A one-dimensional atom ABCD with contact forces

The real line holds one particle A of mass 2 and charge −1, one particle B of mass 9 and charge −1, one particle C of mass 2 and charge 1 and a fixed centre D of charge 1. H = Σpᵢ²/2mᵢ + Σgᵢⱼδ(xᵢ − xⱼ) over six pairs (ħ = 1), with the charges' products g(AB) = 1, g(AC) = −1, g(AD) = −1, g(BC) = −1, g(BD) = −1 and g(CD) = 1. Is ABCD stable, and where is the bottom E of its spectrum?

Decimal bounds, including those on the margin of stability, are rounded outwards (lower ones down, upper ones up). Percentages come from the printed bounds.

A pair of reduced mass μ has the cusp exp(−κ|x|), with κ = −μg: κ(AB) = −1 × 18/11 = −18/11, κ(AC) = 1 × 1 = 1, κ(AD) = 1 × 2 = 2, κ(BC) = 1 × 18/11 = 18/11, κ(BD) = 1 × 9 = 9 and κ(CD) = −1 × 2 = −2. So AC is bound at −½ × 1 × 1 = −1/2, AD is bound at −½ × 2 × 1 = −1, BC is bound at −½ × 18/11 × 1 = −9/11 and BD is bound at −½ × 9 × 1 = −9/2.

Share each particle's kinetic energy equally among its attractive pairs (two for A, two for B, two for C), which then have reduced masses μ(AC) = 2, μ(AD) = 4, μ(BC) = 36/11 and μ(BD) = 18. Dropping the AB and CD repulsion leaves E ≥ −Σμg²/2 = −150/11 ≥ −13.6364.

Barta: E is at least the least Hψ/ψ of any positive ψ. The product ψ of the six cusps cancels every δ, and decays in each gap at the rate a = Σκ of the pairs spanning it. With vᵢ = −∂ᵢ ln ψ/mᵢ, the twelve orderings up to reflection have
ordering | a | v | Hψ/ψ = −Σ½mv²
ABCD | 15/11, 150/11, 9 | −15/22, −15/11, 51/22, 0 | −1719/121
ABDC | 15/11, 150/11, 7/11 | −15/22, −15/11, 0, 7/22 | −1081/121
ACBD | 15/11, 0, 9 | −15/22, 15/22, −1, 0 | −657/121
ACDB | 15/11, 0, 9 | −15/22, 15/22, 0, 1 | −657/121
ADBC | 15/11, 70/11, 7/11 | −15/22, 0, 7/11, 7/22 | −289/121
ADCB | 15/11, 70/11, 9 | −15/22, 0, −29/22, 1 | −811/121
BACD | 9, 150/11, 9 | −1, −51/22, 51/22, 0 | −1845/121
BADC | 9, 150/11, 7/11 | −1, −51/22, 0, 7/22 | −1207/121
BCAD | 9, 70/11, 9 | −1, 29/22, −29/22, 0 | −965/121
BDAC | 9, 0, 7/11 | −1, 0, −7/22, 7/22 | −569/121
CABD | 7/11, 0, 9 | −7/22, 7/22, −1, 0 | −569/121
CBAD | 7/11, 70/11, 9 | −7/22, −7/11, −29/22, 0 | −443/121
The least value, in BACD, proves E ≥ −1845/121 ≥ −15.2480. The rate between AC and BD is 0, so ψ is not normalizable and is no trial state.

The v need not be a gradient. Squaring ∂ᵢ + mᵢvᵢ proves E ≥ −max Σ½mv² whenever the separation speeds of two neighbours, before and after their exchange, add up to at least −2g: −2 for AB, 2 for AC, 2 for AD, 2 for BC, 2 for BD and −2 for CD. The centre D keeps v = 0. The optimum rounds to this, with v reversed and negated in mirror images.
ordering | v | Σ½mv²
ABCD | −0.01, −0.47, 2.09, 0 | 5.36225
ABDC | −0.67, −1.05, 0, 0.09 | 5.41825
ACBD | −0.96, −0.42, −0.98, 0 | 5.4198
ACDB | −0.66, 0.48, 0, 1.02 | 5.3478
ADBC | −0.84, 0, 0.95, 0.75 | 5.32935
ADCB | −1, 0, −1.52, 0.68 | 5.3912
BACD | −0.02, −1.56, 1.71, 0 | 5.3595
BADC | −0.47, −2.09, 0, 0 | 5.36215
BCAD | −0.98, 0.27, −1, 0 | 5.3947
BDAC | −1.03, 0, −0.09, 0.77 | 5.37505
CABD | −0.92, 0.54, −0.97, 0 | 5.37205
CBAD | −1.42, −0.67, −1.16, 0 | 5.38205
In ACDB, for instance, AC has 1.14 + 0.86 = 2 with CADB, CD has −0.48 − 1.52 = −2 with ADCB and DB has 1.02 + 0.98 = 2 with ACBD. Hence E ≥ −5.4198.

For an upper bound, let the rate in a gap depend freely on the two groups that it separates: a = 1.4 for A–BCD, 9 for B–ACD, 1.2 for C–ABD, 9.6 for D–ABC, 12.2 for AB–CD, 0.63 for AC–BD and 8.1 for AD–BC.
ordering | probability | v | Σ½mv² | contacts Σga
ABCD | 0.0089 | −0.7, −1.2, 1.3, 0 | 8.660 | 1.4 − 12.2 + 9.6 = −1.2
ABDC | 0.0709 | −0.7, −1.2, 0, 0.6 | 7.330 | 1.4 − 12.2 + 1.2 = −9.6
ACBD | 0.1717 | −0.7, 0.385, −299/300, 0 | 5.108 | −1.4 − 0.63 − 9.6 = −11.63
ACDB | 0.1832 | −0.7, 0.385, 0, 1 | 5.138 | −1.4 + 0.63 − 9 = −9.77
ADBC | 0.1069 | −0.7, 0, 23/30, 0.6 | 3.495 | −1.4 − 8.1 − 1.2 = −10.7
ADCB | 0.0142 | −0.7, 0, −0.45, 1 | 5.193 | −1.4 + 8.1 − 9 = −2.3
BACD | 0.0014 | −1, −1.6, 1.3, 0 | 8.750 | 9 − 12.2 + 9.6 = 6.4
BADC | 0.0110 | −1, −1.6, 0, 0.6 | 7.420 | 9 − 12.2 + 1.2 = −2
BCAD | 0.0021 | −1, 0.45, −0.75, 0 | 5.265 | −9 − 8.1 − 9.6 = −26.7
BDAC | 0.2137 | −1, 0, −0.285, 0.6 | 4.941 | −9 − 0.63 − 1.2 = −10.83
CABD | 0.2004 | −0.6, 0.285, −299/300, 0 | 4.911 | −1.2 + 0.63 − 9.6 = −10.17
CBAD | 0.0156 | −0.6, −23/30, −0.75, 0 | 3.568 | −1.2 + 8.1 − 9.6 = −2.7
The unrounded entries give E ≤ −5.0545, and sums of 3, 8 and 24 such functions give −5.0691, −5.0897 and −5.1076 (1.1 s).

Against E ≤ −5.1076, relative gaps are 167% for shared kinetic energy, 199% for Barta and 5.2% for the unrounded v, whose bound is −5.3745 (30 ms). Dropping the AB repulsion lowers that to −6.521. Dropping the CD repulsion lowers that to −6.358. Uncertified, the optimum's multipliers (and the trial state) give probability 0.161 (0.194) to BDAC, 0.189 (0.179) to ACDB and 0.151 (0.174) to ACBD, the trial state's three likeliest orderings, while ⟨δ⟩ is 0.46 (0.51) for AB, 1.14 (1.01) for AC, 0.82 (0.71) for AD, 1.17 (0.63) for BC, 8.24 (8.85) for BD and 0.16 (0.47) for CD.

The same bound on the fragments gives thresholds of −5 for AC + BD, at least −4.6758 for A + BCD, at least −4.5469 for C + ABD, −20/11 for AD + BC, at least −1.5525 for B + ACD, at least −1.2943 for D + ABC and 0 for AB + CD. So ABCD is stable, by at least 0.1076 and at most 0.3745, against AC + BD.